Order of two Bloch levels at k = (1, 0, 0) in a base-centred orthorhombic lattice with space group C222

A particle in the infinite continuum has H = −∇² + V, with

V = 1.5 C₁ − 1.5 C₂ + 2 C₃
C₁ = cos z
C₂ = cos x cos y cos z
C₃ = sin x sin y sin z

The coordinates are the phases bᵢ·r of the conventional cell's reciprocal basis, so ∇² = ∂x² + 1.5∂y² + 2∂z², with energies in units of ħ²b₁²/2m. Reciprocal vectors G = (h, j, l) have integer entries with h + j even, and |G|² = h² + 1.5j² + 2l².

At Bloch vector k = (1, 0, 0), sector A is even under (x, y, z) → (−x, −y, z) and (−x, y, −z). Sector B is odd under (−x, −y, z) and (−x, y, −z). Bound their lowest levels, E_A and E_B, and Δ = E_B − E_A.

Bounds are rounded outwards (lower ones down, upper ones up). Percentages, and bounds on Δ for this V, come from the printed numbers.

Term by term V ≥ −(1.5×1 + 1.5×1 + 2×1) = −5, and subdividing the cell proves V ≥ v = −3.01.

Sector A has symmetrized waves of kinetic energy 1, 1.5, 3, …, of which eleven are needed.

function | kinetic energy t | mean square
f₁ = cos x | 1 | 1/2
f₂ = cos y | 1.5 | 1/2
f₃ = cos x cos z | 3 | 1/4
f₄ = cos y cos z | 3.5 | 1/4
f₅ = cos 2x cos y | 5.5 | 1/4
f₆ = cos 2x cos y cos z | 7.5 | 1/8
f₇ = sin 2x sin y sin z | 7.5 | 1/8
f₈ = cos x cos 2z | 9 | 1/4
f₉ = cos y cos 2z | 9.5 | 1/4
f₁₀ = cos 2x cos y cos 2z | 13.5 | 1/8
f₁₁ = sin 2x sin y sin 2z | 13.5 | 1/8

C₁f₁ = f₃
C₂f₁ = (1/2) f₄ + (1/2) f₆
C₃f₁ = (1/2) f₇
Vf₁ = 1.5 f₃ − 0.75 f₄ − 0.75 f₆ + f₇
C₁f₃ = (1/2) f₁ + (1/2) f₈
C₂f₃ = (1/4) f₂ + (1/4) f₅ + (1/4) f₉ + (1/4) f₁₀
C₃f₃ = (1/4) f₁₁
Vf₃ = 0.75 f₁ − 0.375 f₂ − 0.375 f₅ + 0.75 f₈ − 0.375 f₉ − 0.375 f₁₀ + 0.5 f₁₁

So f₁ has energy θ = 1, and squared couplings (after normalization) w₃ = 1.5²/2 = 1.125, w₄ = 0.75²/2 = 0.28125, w₆ = 0.75²/4 = 0.140625 and w₇ = 1²/4 = 0.25. Orthogonal to f₁ and f₃, H ≥ t + v ≥ 1.5 − 3.01 = −1.51. So E = −1.59 is a lower bound if the Schur complement of H − E on f₁ and f₃ is nonnegative. Each other function lowers that by at most the product of its couplings over t + v − E, which leaves 1/2 × [[a, b], [b, c]], with
a = 2.59 − 0.28125/2.08 − 0.390625/6.08 ≥ 2.39
c = 2.295 − 0.140625/0.08 − 0.0703125/4.08 − 0.28125/7.58 − 0.0703125/8.08 − (25/256)/12.08 ≥ 0.466
b = 0.75
As a > 0 and ac ≥ b², E_A ≥ −1.59. From above, f₁ + u f₃ has energy (1 + 1.5 u + 1.5 u²)/(1 + 0.5 u²), and u = −0.61 gives E_A ≤ 0.55.

Sector B starts at t = 1, 3, 3.5, …, of which ten are needed.

function | t | mean square
g₁ = sin x | 1 | 1/2
g₂ = sin x cos z | 3 | 1/4
g₃ = sin y sin z | 3.5 | 1/4
g₄ = sin 2x cos y | 5.5 | 1/4
g₅ = cos 2x sin y sin z | 7.5 | 1/8
g₆ = sin 2x cos y cos z | 7.5 | 1/8
g₇ = sin x cos 2z | 9 | 1/4
g₈ = sin y sin 2z | 9.5 | 1/4
g₉ = cos 2x sin y sin 2z | 13.5 | 1/8
g₁₀ = sin 2x cos y cos 2z | 13.5 | 1/8

C₁g₁ = g₂
C₂g₁ = (1/2) g₆
C₃g₁ = (1/2) g₃ − (1/2) g₅
Vg₁ = 1.5 g₂ + g₃ − g₅ − 0.75 g₆
C₁g₂ = (1/2) g₁ + (1/2) g₇
C₂g₂ = (1/4) g₄ + (1/4) g₁₀
C₃g₂ = (1/4) g₈ − (1/4) g₉
Vg₂ = 0.75 g₁ − 0.375 g₄ + 0.75 g₇ + 0.5 g₈ − 0.5 g₉ − 0.375 g₁₀

Here θ = 1, and w₂ = 1.5²/2 = 1.125, w₃ = 1²/2 = 0.5, w₅ = 1²/4 = 0.25 and w₆ = 0.75²/4 = 0.140625. Keeping g₁ and g₂, with E = −0.2 below 3.5 − 3.01:
a = 1.2 − 0.5/0.69 − 0.390625/4.69 ≥ 0.392
c = 1.6 − 0.0703125/2.69 − 0.28125/6.19 − 0.125/6.69 − (25/256)/10.69 ≥ 1.5
b = 0.75
As a > 0 and ac ≥ b², E_B ≥ −0.2. From above, g₁ + u g₂ has energy (1 + 1.5 u + 1.5 u²)/(1 + 0.5 u²), and u = −0.61 gives E_B ≤ 0.55.

So far −0.75 ≤ Δ ≤ 2.14, which leaves the order open. Now let P project on a sector's n functions of least kinetic energy, listed above or not. Ritz's upper bound ignores the rest. Schur's lower bound keeps the couplings to them, but lowers V to −3.01 among them. Aronszajn's lowers W = V + 3.01 ≥ 0 to WP(PWP)⁻¹PW, and also bounds the second level, which Temple's inequality needs.

sector | n | Ritz (upper) | Schur | Aronszajn | Temple | (upper − best lower)/splitting | time
A | 1 | 1.00 | −1.52 | −1.52 | no bound | 2161% | 4 ms
A | 3 | 0.50 | −0.50 | −0.22 | −2.96 | 617% | 4 ms
A | 8 | 0.257 | 0.192 | 0.200 | −0.199 | 49% | 4 ms
A | 20 | 0.21365 | 0.21311 | 0.21314 | 0.20404 | 0.44% | 7 ms
A | 45 | 0.2132022 | 0.2131949 | 0.2131950 | 0.2129892 | 0.0062% | 9 ms
A | 100 | 0.21319567 | 0.21319565 | 0.21319565 | 0.21319527 | 1.7×10⁻⁵% | 24 ms
B | 1 | 1.00 | −0.83 | −0.49 | no bound | 1278% | 4 ms
B | 3 | 0.41 | 0.28 | 0.29 | 0.13 | 103% | 5 ms
B | 7 | 0.352 | 0.320 | 0.322 | 0.270 | 26% | 4 ms
B | 18 | 0.33012 | 0.32977 | 0.32978 | 0.32808 | 0.29% | 5 ms
B | 43 | 0.3298287 | 0.3298224 | 0.3298226 | 0.3297692 | 0.0052% | 8 ms
B | 95 | 0.32982314 | 0.32982312 | 0.32982312 | 0.32982297 | 1.7×10⁻⁵% | 23 ms

Hence 0.11662745 ≤ Δ ≤ 0.11662749, and A is lower. Among all the levels at this k (uncertified), E_A is band 1 and E_B is band 2.

First-order perturbation theory gives Δ = 0, missing the splitting. Second order gives 1 − 1.125/2 − 0.28125/2.5 − 0.390625/6.5 ≈ 0.265 for A, which is provably too high, by about 44% of |Δ|. For B it gives 1 − 1.125/2 − 0.5/2.5 − 0.390625/6.5 ≈ 0.177, which is provably too low, by about 131% of |Δ|.

By Hellmann–Feynman, ⟨C⟩ is a level's slope in that term's amplitude. Every term has mean 0 in f₁ and g₁. The means in the converged states are uncertified, and the last column is proved.

term | mean in state A | in state B | Δ without the term
C₁ | −0.62 | −0.50 | [−0.0810, −0.0809]
C₂ | 0.31 | 0.03 | [−0.146, −0.145]
C₃ | −0.03 | −0.17 | [0.264, 0.265]

Removing C₁ or C₂ reverses the order.